Bazley against Temple for masses 3, 1 and 10 and charges −1/2, −1 and 6

In the 3D continuum (ħ = 1), three particles with masses 3, 1 and 10 and charges −1/2, −1 and 6 have
H = p₁²/6 + p₂²/2 + p₃²/20 + 1/(2r₁₂) − 3/r₁₃ − 6/r₂₃.
E is the bottom of the spectrum at zero total momentum.

Final and intermediate bounds are rounded outwards (lower ones down, upper ones up), with the masses around a fixed centre rounded up. Gaps come from the printed bounds.

1. Bazley's projection. Since p₃² = (p₁ + p₂)² = p₁²/4 − p₂²/3 + (4/3)((3/4)p₁ + p₂)², the kinetic energy is at least that of masses 2.80 and 1.04 around a fixed centre. Without 1/(2r₁₂) the ground state is exp(−8.4r₁₃ − 6.24r₂₃), at −12.6 − 18.72 = −31.32, and the next level is 9.45 higher. That alone gives E ≥ −31.32. The bare ground state has ⟨r₁₂⟩ = 3/16.8 + 3/12.48 − (3·8.4² + 7·8.4·6.24 + 3·6.24²)/(2·14.64³) ≤ 0.3082, so by Cauchy–Schwarz 1/(2r₁₂) is at least (1/2)/0.3082 times its projector. That lifts this one state and leaves the next level where it is.
E ≥ −31.32 + min((1/2)/0.3082, 9.45) ≥ −29.698. It also shows that H's second level is at least −21.87.

2. Unscreened exponents. For ψ = exp(−6.92r₁₃ − 5.45r₂₃),
Hψ/ψ = −16027057/600000 − 1/(750r₁₃) − 0.005/r₂₃ + 1/(2r₁₂) − 3.7714·cos θ, with θ the angle at 3.
1/r₁₃ has mean and standard deviation 6.92, and 1/r₂₃ has 5.45; cos θ has mean 0 and variance 1/3. These are independent. Particle 2's cloud has the potential 1/r − (5.45 + 1/r)e^(−10.9r), and ⟨1/r₁₂²⟩ = ∫k dk/((1 + k²/191.5456)(1 + k²/118.81))².
⟨1/r₁₂⟩ = 6.92·5.45·(6.92² + 3·6.92·5.45 + 5.45²)/12.37³ ≈ 3.800271
⟨1/r₁₂²⟩ = 2·37.714²·77.5889/18.1839² − 8·37.714⁴·ln(6.92/5.45)/18.1839³ ≈ 24.71745, so Var(1/r₁₂) ≈ 10.275
⟨1/(r₁₂r₁₃)⟩ = 6.92²·5.45·17.82/12.37² ≈ 30.39324, so their covariance is about 4.0954
⟨1/(r₁₂r₂₃)⟩ = 5.45²·6.92·19.29/12.37² ≈ 25.91146, so their covariance is about 5.2000
⟨cos θ/r₁₂⟩ = 37.714²/12.37³ ≈ 0.75144
H's mean is −16027057/600000 − (1/750)·6.92 − 0.005·5.45 + (1/2)·3.800271, between −24.849 and −24.848, so E ≤ −24.848. Its variance, about ((1/750)·6.92)² + (0.005·5.45)² + 3.7714²/3 + (1/4)·10.275 − (1/750)·4.0954 − 0.005·5.2000 − 3.7714·0.75144, is at most 4.446.
Temple's inequality, mean − variance/(second level − mean), gives E ≥ −24.849 − 4.446/(24.848 − 21.87) ≥ −26.342.

3. Screened exponents. For ψ = exp(−6.7r₁₃ − 5.3r₂₃),
Hψ/ψ = −75527/3000 − 29/(300r₁₃) − 0.17/r₂₃ + 1/(2r₁₂) − 3.551·cos θ.
1/r₁₃ has mean and standard deviation 6.7, and 1/r₂₃ has 5.3.
⟨1/r₁₂⟩ = 6.7·5.3·(6.7² + 3·6.7·5.3 + 5.3²)/12³ ≈ 3.688889
⟨1/r₁₂²⟩ = 2·35.51²·72.98/16.8² − 8·35.51⁴·ln(6.7/5.3)/16.8³ ≈ 23.28742, so Var(1/r₁₂) ≈ 9.6795
⟨1/(r₁₂r₁₃)⟩ = 6.7²·5.3·17.3/12² ≈ 28.58308, so their covariance is about 3.8675
⟨1/(r₁₂r₂₃)⟩ = 5.3²·6.7·18.7/12² ≈ 24.44025, so their covariance is about 4.8891
⟨cos θ/r₁₂⟩ = 35.51²/12³ ≈ 0.72972
H's mean is −75527/3000 − (29/300)·6.7 − 0.17·5.3 + (1/2)·3.688889, between −24.880 and −24.879, so E ≤ −24.879. Its variance, about ((29/300)·6.7)² + (0.17·5.3)² + 3.551²/3 + (1/4)·9.6795 − (29/300)·3.8675 − 0.17·4.8891 − 3.551·0.72972, is at most 4.059.
Temple's inequality gives E ≥ −24.880 − 4.059/(24.879 − 21.87) ≥ −26.229.

4. Retuned exponents, aimed at Temple's bound. For ψ = exp(−6.77r₁₃ − 5.36r₂₃),
Hψ/ψ = −3087809/120000 − 199/(3000r₁₃) − 0.104/r₂₃ + 1/(2r₁₂) − 3.62872·cos θ.
1/r₁₃ has mean and standard deviation 6.77, and 1/r₂₃ has 5.36.
⟨1/r₁₂⟩ = 6.77·5.36·(6.77² + 3·6.77·5.36 + 5.36²)/12.13³ ≈ 3.729301
⟨1/r₁₂²⟩ = 2·36.2872²·74.5625/17.1033² − 8·36.2872⁴·ln(6.77/5.36)/17.1033³ ≈ 23.79998, so Var(1/r₁₂) ≈ 9.8923
⟨1/(r₁₂r₁₃)⟩ = 6.77²·5.36·17.49/12.13² ≈ 29.20185, so their covariance is about 3.9545
⟨1/(r₁₂r₂₃)⟩ = 5.36²·6.77·18.9/12.13² ≈ 24.98380, so their covariance is about 4.9947
⟨cos θ/r₁₂⟩ = 36.2872²/12.13³ ≈ 0.73778
H's mean is −3087809/120000 − (199/3000)·6.77 − 0.104·5.36 + (1/2)·3.729301, between −24.874 and −24.873, so E ≤ −24.873. Its variance, about ((199/3000)·6.77)² + (0.104·5.36)² + 3.62872²/3 + (1/4)·9.8923 − (199/3000)·3.9545 − 0.104·4.9947 − 3.62872·0.73778, is at most 3.916.
Temple's inequality gives E ≥ −24.874 − 3.916/(24.873 − 21.87) ≥ −26.179.

Result: −26.179 ≤ E ≤ −24.879. Relative to the trial state's total binding, 24.879, the gaps are 25.9% (no repulsion), 19.4% (Bazley), 5.9% (Temple, unscreened exponents), 5.4% (Temple, screened exponents) and 5.2% (Temple, retuned exponents). A large basis gives −24.947 (uncertified), 1.232 above the lower bound and 0.068 below the upper. By Eckart's inequality, the ground state's weight in exp(−6.7r₁₃ − 5.3r₂₃) is at least (24.879 − 21.87)/(26.179 − 21.87) ≥ 0.69.

Second case. Three particles with masses 3, 1 and 10 and charges −3/4, −1 and 6 have
H = p₁²/6 + p₂²/2 + p₃²/20 + 3/(4r₁₂) − 9/(2r₁₃) − 6/r₂₃.

1. Bazley's projection. Since p₃² = (p₁ + p₂)² = p₁²/2 − p₂² + 2((1/2)p₁ + p₂)², the kinetic energy is at least that of masses 2.61 and 10/9 around a fixed centre. Without 3/(4r₁₂) the ground state is exp(−11.745r₁₃ − 20r₂₃/3), at −26.42625 − 20 = −46.42625, and the next level is 15 higher. That alone gives E ≥ −46.427. The bare ground state has ⟨r₁₂⟩ = 3/23.49 + 3/(40/3) − (3·11.745² + 7·11.745·(20/3) + 3·(20/3)²)/(2·(11047/600)³) ≤ 0.2650, so by Cauchy–Schwarz 3/(4r₁₂) is at least (3/4)/0.2650 times its projector.
E ≥ −46.42625 + min((3/4)/0.2650, 15) ≥ −43.597. It also shows that H's second level is at least −31.427.

2. Unscreened exponents. For ψ = exp(−10.4r₁₃ − 5.45r₂₃),
Hψ/ψ = −190901/4800 + 1/(150r₁₃) − 0.005/r₂₃ + 3/(4r₁₂) − 5.668·cos θ, with θ the angle at 3.
1/r₁₃ has mean and standard deviation 10.4, and 1/r₂₃ has 5.45; cos θ has mean 0 and variance 1/3. These are independent. Particle 2's cloud has the potential 1/r − (5.45 + 1/r)e^(−10.9r), and ⟨1/r₁₂²⟩ = ∫k dk/((1 + k²/432.64)(1 + k²/118.81))².
⟨1/r₁₂⟩ = 10.4·5.45·(10.4² + 3·10.4·5.45 + 5.45²)/15.85³ ≈ 4.38284
⟨1/r₁₂²⟩ = 2·56.68²·137.8625/78.4575² − 8·56.68⁴·ln(10.4/5.45)/78.4575³ ≈ 33.4264, so Var(1/r₁₂) ≈ 14.217
⟨1/(r₁₂r₁₃)⟩ = 10.4²·5.45·21.3/15.85² ≈ 49.9786, so their covariance is about 4.3971
⟨1/(r₁₂r₂₃)⟩ = 5.45²·10.4·26.25/15.85² ≈ 32.2773, so their covariance is about 8.3908
⟨cos θ/r₁₂⟩ = 56.68²/15.85³ ≈ 0.80681
H's mean is −190901/4800 + (1/150)·10.4 − 0.005·5.45 + (3/4)·4.38284, between −36.442 and −36.441, so E ≤ −36.441. Its variance, about ((1/150)·10.4)² + (0.005·5.45)² + 5.668²/3 + (9/16)·14.217 + 0.01·4.3971 − 0.0075·8.3908 − 8.502·0.80681, is at most 11.84.
Temple's inequality, mean − variance/(second level − mean), gives E ≥ −36.442 − 11.84/(36.441 − 31.427) ≥ −38.804.

3. Screened exponents. For ψ = exp(−10.2r₁₃ − 5r₂₃),
Hψ/ψ = −36.292 − 0.08/r₁₃ − 0.5/r₂₃ + 3/(4r₁₂) − 5.1·cos θ.
1/r₁₃ has mean and standard deviation 10.2, and 1/r₂₃ has 5.
⟨1/r₁₂⟩ = 10.2·5·(10.2² + 3·10.2·5 + 5²)/15.2³ ≈ 4.09591
⟨1/r₁₂²⟩ = 2·51²·129.04/79.04² − 8·51⁴·ln(10.2/5)/79.04³ ≈ 29.3058, so Var(1/r₁₂) ≈ 12.529
⟨1/(r₁₂r₁₃)⟩ = 10.2²·5·20.2/15.2² ≈ 45.4815, so their covariance is about 3.7032
⟨1/(r₁₂r₂₃)⟩ = 5²·10.2·25.4/15.2² ≈ 28.0341, so their covariance is about 7.5546
⟨cos θ/r₁₂⟩ = 51²/15.2³ ≈ 0.74064
H's mean is −36.292 − 0.08·10.2 − 0.5·5 + (3/4)·4.09591, between −36.537 and −36.536, so E ≤ −36.536. Its variance, about (0.08·10.2)² + (0.5·5)² + 5.1²/3 + (9/16)·12.529 − 0.12·3.7032 − 0.75·7.5546 − 7.65·0.74064, is at most 10.86.
Temple's inequality gives E ≥ −36.537 − 10.86/(36.536 − 31.427) ≥ −38.663.

4. Retuned exponents, aimed at Temple's bound. For ψ = exp(−10.3r₁₃ − 5.2r₂₃),
Hψ/ψ = −227149/6000 − 11/(300r₁₃) − 0.28/r₂₃ + 3/(4r₁₂) − 5.356·cos θ.
1/r₁₃ has mean and standard deviation 10.3, and 1/r₂₃ has 5.2.
⟨1/r₁₂⟩ = 10.3·5.2·(10.3² + 3·10.3·5.2 + 5.2²)/15.5³ ≈ 4.225830
⟨1/r₁₂²⟩ = 2·53.56²·133.13/79.05² − 8·53.56⁴·ln(10.3/5.2)/79.05³ ≈ 31.14048, so Var(1/r₁₂) ≈ 13.283
⟨1/(r₁₂r₁₃)⟩ = 10.3²·5.2·20.7/15.5² ≈ 47.53185, so their covariance is about 4.0058
⟨1/(r₁₂r₂₃)⟩ = 5.2²·10.3·25.8/15.5² ≈ 29.90888, so their covariance is about 7.9346
⟨cos θ/r₁₂⟩ = 53.56²/15.5³ ≈ 0.77035
H's mean is −227149/6000 − (11/300)·10.3 − 0.28·5.2 + (3/4)·4.225830, between −36.523 and −36.522, so E ≤ −36.522. Its variance, about ((11/300)·10.3)² + (0.28·5.2)² + 5.356²/3 + (9/16)·13.283 − 0.055·4.0058 − 0.42·7.9346 − 8.034·0.77035, is at most 9.555.
Temple's inequality gives E ≥ −36.523 − 9.555/(36.522 − 31.427) ≥ −38.399.

Result: −38.399 ≤ E ≤ −36.536. Relative to the trial state's total binding, 36.536, the gaps are 27.1% (no repulsion), 19.3% (Bazley), 6.2% (Temple, unscreened exponents), 5.8% (Temple, screened exponents) and 5.1% (Temple, retuned exponents). A large basis gives −36.635 (uncertified). By Eckart's inequality, the ground state's weight in exp(−10.2r₁₃ − 5r₂₃) is at least (36.536 − 31.427)/(38.399 − 31.427) ≥ 0.73.